Weighted clusters for the spin-1/2 XXZ model on the triangular lattice, Δ = 0.5

Spins 1/2 sit on the infinite triangular lattice. Its 2D cell has one site (A), and A(1,0) is A shifted by (1,0) cells. Each cell's three bonds are equivalent, with J = 1: A–A(1,0), A–A(0,1), A–A(1,−1).
H = Σ J (SˣᵢSˣⱼ + SʸᵢSʸⱼ + Δ SᶻᵢSᶻⱼ) counts each bond once, with Δ = 0.5 and ħ = 1. Bound the ground-state energy per site, e.

Bounds are rounded outwards (lower ones down, upper ones up), and a tiny safety margin can shift even round values. Unless stated otherwise, gaps and percentages come from the printed numbers.

Let t be the mean of ⟨SˣSˣ + SʸSʸ⟩ over the bonds and z that of ⟨SᶻSᶻ⟩ over the bonds. Then e = 3t + 1.5 z. One bond splits by its total Sᶻ, with levels −0.625, 0.375, 0.125. Term by term, e ≥ −3 × 0.625 = −1.8750.

Any state bounds e from above. These repeat a unit along the given cell vectors, perhaps with commuting or disjoint gates on top, so that interval arithmetic can evaluate them on the infinite lattice.
optimized unit | repeated by | e ≤
three unentangled spins | (1,1) (1,−2) | −0.375 + 10⁻⁶
three spins with 9 commuting gates exp(−iθSᶻSᶻ), one a bond, in local axes | (1,1) (1,−2) | −0.4445
one 15-site cluster | (3,−3) (1,4) | −0.4338
one 12-site cluster joined by three 4-site gates | (3,0) (2,−4) | −0.4543

For Anderson's cluster bound, spread one cell's total couplings, 3 for t and 1.5 for z, over the matching terms in a cluster, to make an operator W. Averaged over its symmetry copies, ⟨W⟩ = e in the ground state, so e ≥ λ for its lowest eigenvalue λ. The weights can be tuned, and other terms added with weights that cancel over equivalent places, since neither changes that average. These are six of 43 clusters tried with tuned weights, each the best trade-off of bound and simplicity in its size range, except V, picked as a weaker contrast:
I, a triangle: A, A(1,0), A(0,1)
II, A with its six neighbours: A, A(1,0), A(−1,0), A(0,1), A(0,−1), A(1,−1), A(−1,1)
III, A with its six neighbours and two further sites: A, A(−1,0), A(0,−1), A(−1,1), A(1,0), A(0,1), A(1,−1), A(1,−2), A(−1,2)
IV, a bond with six of its eight neighbours and four further sites: A, A(1,0), A(0,1), A(1,−1), A(0,−1), A(1,1), A(−1,1), A(2,−1), A(0,2), A(1,−2), A(−1,2), A(2,−2)
V, a triangle with three of its nine neighbours and six further sites: A, A(1,0), A(0,1), A(1,1), A(1,−1), A(−1,1), A(2,1), A(−2,1), A(1,2), A(1,−2), A(2,−2), A(−2,2)
VI, a bond with its eight neighbours and four further sites: A, A(1,0), A(0,1), A(1,−1), A(−1,0), A(2,0), A(0,−1), A(1,1), A(−1,1), A(2,−1), A(0,2), A(1,−2), A(−1,2), A(2,−2)

The table has certified lower bounds on e, with the number of free weights in brackets. The gap is from a row's best bound to the best trial state's energy, relative to that energy's magnitude, 0.4543.
cluster | sites | bonds | equal weights | tuned weights | added pair terms | added four-site terms | gap | seconds
I | 3 | 3 | −0.6251 | none free | none free | not run | 38% | <0.1
II | 7 | 12 | −0.6530 | −0.5352 (2) | none free | −0.5351 (3) | 18% | 0.4
III | 9 | 16 | −0.6390 | −0.5316 (8) | −0.5193 (16) | −0.5136 (149) | 13% | 4
IV | 12 | 23 | −0.6181 | −0.5187 (12) | −0.5087 (28) | not run | 12% | 5
V | 12 | 18 | −0.6251 | −0.5799 (6) | −0.5636 (14) | not run | 24% | 2
VI | 14 | 29 | −0.6009 | −0.5100 (16) | −0.4998 (44) | not run | 10% | 18
On VI, tuned weights close 62% of the gap from −0.6009 and added pair terms 7.0%. The 9 sites of III beat the 12 of V by 0.05.

Number the sites of VI from 1 to 14. Each row's terms share its weight evenly.
for | terms | equal weight | mean in a ground state of that W | tuned weight
t | 1–2 | 3/29 | −0.061 | 0.288
t | 1–3, 1–4, 2–3, 2–4 | 12/29 | −0.191 | 0.962
t | 1–5, 2–6 | 6/29 | −0.039 | 0.198
t | 1–7, 1–9, 2–8, 2–10 | 12/29 | −0.107 | 0.513
t | 3–8, 3–9, 4–7, 4–10 | 12/29 | −0.119 | 0.472
t | 3–11, 3–13, 4–12, 4–14 | 12/29 | −0.046 | 0.281
t | 5–7, 5–9, 6–8, 6–10 | 12/29 | −0.281 | 0.149
t | 7–12, 8–11, 9–13, 10–14 | 12/29 | −0.231 | 0.106
t | 11–13, 12–14 | 6/29 | −0.351 | 0.031
z | 1–2 | 3/58 | −0.033 | 0.073
z | 1–3, 1–4, 2–3, 2–4 | 6/29 | −0.089 | 0.317
z | 1–5, 2–6 | 3/29 | −0.028 | 0.147
z | 1–7, 1–9, 2–8, 2–10 | 6/29 | −0.047 | 0.315
z | 3–8, 3–9, 4–7, 4–10 | 6/29 | −0.054 | 0.242
z | 3–11, 3–13, 4–12, 4–14 | 6/29 | −0.025 | 0.275
z | 5–7, 5–9, 6–8, 6–10 | 6/29 | −0.120 | 0.057
z | 7–12, 8–11, 9–13, 10–14 | 6/29 | −0.093 | 0.061
z | 11–13, 12–14 | 3/29 | −0.156 | 0.013
Equal weights let t be −0.351 on 11–13 but −0.039 on the equivalent 1–5. Tuning gives these two terms the weights 0.016 and 0.099, and both means become −0.141 in a mixture of the tuned W's lowest states. For total Sᶻ = 0, 1, 2, 3, 4, W's lowest levels are −0.5100, −0.5099, −0.5026, −0.4787, −0.4329, and no other sector goes below the least of them. With these rounded weights, interval Cholesky factorization proves W ≥ −0.5100, so e ≥ −0.5100.

That optimum still tells apart operators that the lattice makes equivalent. Added terms equalize the sets (a), (b) and (c) in turn, each the best of up to four tried, using twelve of the 28 further free weights.
set | added terms | mean just before its turn | weight
(a) | SˣSˣ + SʸSʸ on 3–12, 3–14, 4–11, 4–13 | −0.080 | 0.063
(a) | SˣSˣ + SʸSʸ on 5–8, 5–10, 6–7, 6–9 | −0.101 | −0.025
(a) | SˣSˣ + SʸSʸ on 5–11, 5–14, 6–12, 6–13 | −0.138 | −0.038
(a) | SˣSˣ + SʸSʸ on 7–8, 9–10 | −0.115 | −0.01
(a) | SˣSˣ + SʸSʸ on 7–13, 8–14, 9–12, 10–11 | −0.088 | 0.01
(b) | SˣSˣ + SʸSʸ on 1–6, 2–5 | −0.051 | 0.044
(b) | SˣSˣ + SʸSʸ on 1–11, 1–14, 2–12, 2–13 | −0.051 | 0.051
(b) | SˣSˣ + SʸSʸ on 3–7, 3–10, 4–8, 4–9 | −0.055 | −0.003
(b) | SˣSˣ + SʸSʸ on 5–12, 5–13, 6–11, 6–14 | −0.117 | −0.052
(b) | SˣSˣ + SʸSʸ on 7–10, 8–9 | −0.078 | −0.04
(c) | Sᶻ₃Sᶻ₁₂, Sᶻ₃Sᶻ₁₄, Sᶻ₄Sᶻ₁₁, Sᶻ₄Sᶻ₁₃ | −0.008 | 0.085
(c) | Sᶻ₅Sᶻ₈, Sᶻ₅Sᶻ₁₀, Sᶻ₆Sᶻ₇, Sᶻ₆Sᶻ₉ | −0.030 | −0.034
(c) | Sᶻ₅Sᶻ₁₁, Sᶻ₅Sᶻ₁₄, Sᶻ₆Sᶻ₁₂, Sᶻ₆Sᶻ₁₃ | −0.040 | −0.04
(c) | Sᶻ₇Sᶻ₈, Sᶻ₉Sᶻ₁₀ | −0.033 | −0.024
(c) | Sᶻ₈Sᶻ₁₄, Sᶻ₉Sᶻ₁₂, Sᶻ₁₀Sᶻ₁₁, Sᶻ₇Sᶻ₁₃ | −0.018 | 0.013
The 18 earlier weights are now 0.292, 0.934, 0.214, 0.484, 0.449, 0.374, 0.097, 0.11, 0.046, 0.079, 0.406, 0.111, 0.302, 0.286, 0.229, 0.033, 0.04, 0.014. With this rounding, W ≥ −0.5031, so e ≥ −0.5031, a gain of 0.0069. With unrounded weights, the three steps bring 48%, 32% and 20% of the gain. The table's −0.4998 comes from a separate certificate, with all 44 free weights tuned to seven decimals.

The best lower bound is the table's entry for VI with added pair terms, whose certificate isn't printed. So −0.4998 ≤ e ≤ −0.4543, which is 0.0793 to 0.1248 below the unentangled state's −0.375. Diagonalizing 12 sites with periods (3,0) (2,−4) gives an uncertified −0.5090, which the lower bound rules out for the infinite lattice.
uncertified mean | optimum of cluster VI | best trial state | difference × coefficient in e
t | −0.1382 | −0.1309 | 0.0219
z | −0.0568 | −0.0411 | 0.0236
The last column adds up to 0.0455, which is cluster VI's gap.

Retuning cluster IV, without added terms, at other values of Δ gives these bounds, beside its uncertified means:
Δ | e ≥ | t | z
−0.1 | −0.4205 | −0.14 | −0.05
0.1 | −0.4508 | −0.14 | −0.05
0.3 | −0.4838 | −0.14 | −0.06
0.7 | −0.5552 | −0.14 | −0.06
0.9 | −0.5940 | −0.14 | −0.07
1.3 | −0.6774 | −0.13 | −0.07
Used as a trial state at another Δ, the original ground state has energy e + (3z)(Δ − 0.5), which can't be below that row's bound. Since e ≤ −0.4543, Δ = 1.3 gives z ≥ (−0.6774 + 0.4543)/2.4 ≥ −0.093 and Δ = −0.1 gives z ≤ (−0.4205 + 0.4543)/(−1.8) ≤ −0.018.